A Peierls distortion of the Hubbard model on the sawtooth chain at n = 1

Spin-½ electrons move on an infinite one-dimensional lattice with sites A and B in each cell. Each cell's bonds, with the far end's cell offset in brackets, are of two types:
  α (base): A–A(1), with t = 1
  β (teeth): A–B, B–A(1), with t = 2
Coordination numbers are 4 for A, and 2 for B.

  H = −Σ_bonds t T_ij + Σ_sites U d_i,

with T_ij = Σ_σ (c†_iσ c_jσ + h.c.), n_i = n_i↑ + n_i↓ and d_i = n_i↑ n_i↓. Here U = 16. There is n = 1 electron per site, and e is the ground-state energy per site. A static distortion multiplies t by 1 + u on A–B, and by 1 − u on B–A(1), at an elastic cost Ku² per site, with |u| ≤ 1. For which K does the minimum of Φ = e(u) + Ku² provably lie at u ≠ 0, and where?

Bounds on e, Φ and |u| are rounded outwards (lower ones down, upper ones up), and the limits on K down. Gaps come from the printed numbers.

Lower bounds come from Anderson's argument. In a symmetry-averaged state equivalent terms have equal means, so one cell of H − μ Σ n_i has the same mean as any cluster operator h with the same total coefficient for each type of term. That mean is at least the lowest level of h over all particle numbers. At u ≠ 0 only the symmetries that keep the distortion count, so some types split. The coefficients are optimized on the sites A0 B0 A1 B1, and then on A0 B0 A1 B1 A2 B2 A3, there with T_ij and S_i·S_j allowed on further pairs (S_i the spin at i), in 5 s a point. Sites are named by position, so B1 is site B of cell 1. Upper bounds are from matrix-product states of bond dimension up to 56. The gap between the two is given relative to the energy 0.6677 that the undistorted trial state gains over uncorrelated sites, filled at random so as to minimize just the on-site terms. These have energy 0.

At u = 0, with sites numbered from 1 as listed, the coefficients on four sites, at μ = 9.55, round to
  h = −T_13 − 1.13 T_12 − 2.01 T_23 − 0.86 T_34 + 1.54 d_1 + 14.46 d_3 + 16.04 d_2 − 0.04 d_4 − 1.62 n_1 − 7.93 n_3 − 9.7 n_2 + 0.15 n_4.
With 0, 1, 2, … electrons the lowest levels are about 0.00, −11.26, −19.24, −20.608, −20.610, −20.608, −20.32, −14.69, −6.20. The proved minimum gives e ≥ [−20.6102 + 9.55 × 2]/2 = −0.7551. A separate certificate, not shown, has less rounded coefficients, and its own minimum over all particle numbers gives −0.7531.

At u = 0.5, the coefficients on four sites, at μ = 13.244, round to
  h = −T_13 − 2.787 T_12 − 0.213 T_34 − T_23 + 13.389 d_1 + 2.611 d_3 + 16.214 d_2 − 0.214 d_4 − 11.869 n_1 − 1.375 n_3 − 13.351 n_2 + 0.107 n_4.
The levels are about 0.00, −15.63, −27.39, −28.665, −28.665, −28.665, −28.03, −26.04, −20.98. The proved minimum gives e ≥ [−28.6653 + 13.244 × 2]/2 ≥ −1.0887. A separate certificate with less rounded coefficients gives −1.0884.

The table's other lower bounds, including all those on 7 sites, come from separate certificates that are not shown. Unless stated otherwise, what follows uses the better lower bound in each row.
u | lower bound, 4 sites | lower bound, 7 sites | upper bound | gap
0 | −0.7531 | −0.6834 | −0.6677 | 2.4%
0.1 | −0.7748 | −0.7167 | – | –
0.2 | −0.8277 | −0.7844 | −0.7827 | 0.25%
0.3 | −0.9005 | −0.8675 | −0.8664 | 0.16%
0.4 | −0.9879 | −0.9613 | −0.9605 | 0.12%
0.5 | −1.0884 | −1.0641 | −1.0634 | 0.10%
0.6 | −1.2015 | −1.1749 | −1.1744 | 0.075%
0.8 | −1.4503 | −1.4185 | −1.4180 | 0.075%
1 | −1.7217 | −1.6885 | – | –

The lattice distorts if some trial state has Φ below the lower bound at u = 0:
  u = 0.2: (−0.6834 + 0.7827)/0.2² proves it for K < 2.482
  u = 0.3: (−0.6834 + 0.8664)/0.3² proves it for K < 2.033
  u = 0.4: (−0.6834 + 0.9605)/0.4² proves it for K < 1.731
  u = 0.5: (−0.6834 + 1.0634)/0.5² proves it for K < 1.520
  u = 0.6: (−0.6834 + 1.1744)/0.6² proves it for K < 1.363
  u = 0.8: (−0.6834 + 1.4180)/0.8² proves it for K < 1.147
So u ≠ 0 for every K < 2.482. The bound from four sites would reach K < 1.296. If the trial energy at u = 0 were exact, the limit would be 2.875.

A symmetry reverses u, and e is concave in u since H is linear in it. So between grid points e lies above the chords of the lower bounds. At K = 2 the best trial state has Φ ≤ −0.7827 + 2 × 0.2² ≤ −0.7027.
range of u | slope of the chord | Φ is at least | verdict
0 to 0.1 | −0.333 | −0.6973 | excluded
0.1 to 0.2 | −0.677 | −0.7063 | possible
0.2 to 0.3 | −0.831 | −0.7046 | possible
0.3 to 0.4 | −0.938 | −0.6875 | excluded
0.4 to 0.5 | −1.028 | −0.6413 | excluded
0.5 to 0.6 | −1.108 | −0.5641 | excluded
0.6 to 0.8 | −1.218 | −0.4549 | excluded
0.8 to 1 | −1.35 | −0.1385 | excluded
Solving for the crossings, and rounding outwards, leaves 0.12 ≤ |u| ≤ 0.24.

At K = 1.4, u = 0.3 gives Φ ≤ −0.7404, which leaves 0.26 ≤ |u| ≤ 0.38. At K = 4, u = 0 gives Φ ≤ −0.6677, which leaves |u| ≤ 0.14. At K = 10, u = 0 gives Φ ≤ −0.6677, which leaves |u| ≤ 0.06.